Frustrating spins 1 on a pair of butterflies sharing a body site

All 7 sites have spin s = 1. H = Σ J Sᵢ·Sⱼ over 10 bonds:
J = 3 on 1–2
J = 2 on 1–4, 1–5, 2–6, 2–7, 3–6, 3–7
J = x on 2–3, 2–4, 2–5
As x rises from 0, bound the first point x* at which the ground state's total spin changes.

Bounds are rounded outwards (lower ones down, upper ones up), and the intercepts and slopes of the states' lines are rounded up.

Write H = A + xB. For x ≤ 0, Lieb–Mattis applies to the sublattices {1,6,7} and {2,3,4,5}, of spins 3×1 = 3 and 4×1 = 4, so S = 1. Let E be the lowest energy with S = 1, and F that of the other 7 sectors. Certified diagonalization (<0.1 s) gives, at x = 0:
S | multiplets | energy ≥ | slope ⟨B⟩ ≤
0 | 36 | −18.310 | 1.876
1 | 91 | −20.161 | 2.637
2 | 105 | −18.703 | 2.308
3 | 84 | −15.621 | 2.264
4 | 49 | −10.838 | 2.089
The 3 sectors left out have energy ≥ −4.476.

Split B into solvable pieces, with S(…) summing spins:
  S₂·S(3,4,5) ≥ −1×(3 + 1) = −4
So B ≥ −4. By Weyl, F ≥ −18.703 − 4x while E's state at x = 0 gives E ≤ −20.16 + 2.637x, so x* ≥ 1.457/6.637 ≥ 0.219.

E and F are concave, so they lie above their chords and below their states' lines ⟨A⟩ + x⟨B⟩. The spin holds while one of E's lines is under F's chords, and has changed once one of F's lines is under E's chords.
x = 4: E ≥ −21.946 with line −9.108 − 3.209x, and F ≥ −21.399 (S = 2) with line −7.589 − 3.452x.
  −20.16 + 2.637x minus F's chord is −1.457 at 0 and 11.787 at 4, so x* ≥ 4×1.457/13.244 ≥ 0.44.
x = 2: E ≥ −17.428 with line −15.674 − 0.876x, and F ≥ −16.747 (S = 2) with line −14.948 − 0.898x.
  −20.16 + 2.637x minus F's chord is −1.457 at 0 and 1.861 at 2, so x* ≥ 2×1.457/3.318 ≥ 0.87.
x = 1: E ≥ −17.834 with line −19.58 + 1.748x, and F ≥ −16.847 (S = 2) with line −18.015 + 1.169x.
  [0, 1] is safe: at worst, where two of E's lines meet at 0.58/0.889, −18.439 < −17.493.
  [1, 2] is safe: at worst, where two of E's lines meet at 3.906/2.624, −16.977 < −16.799.
  −15.674 − 0.876x minus F's chord is −0.679 at 2 and 2.221 at 4, so x* ≥ 2 + 2×0.679/2.9 ≥ 2.46.
x = 3: E ≥ −19.104 with line −12.015 − 2.362x, and F ≥ −18.337 (S = 2) with line −11.764 − 2.19x.
  [2, 3] is safe: at worst, where two of E's lines meet at 3.659/1.486, −17.830 < −17.483.
  [3, 4] is safe: at worst, where two of E's lines meet at 2.907/0.847, −20.121 < −19.661.

So S = 1 for every x up to 4, and x* is larger, if it exists. Classical spins start to cant near 0.857. Further diagonalization finds a ground state with S = 1 at x = 6, 10 and 20.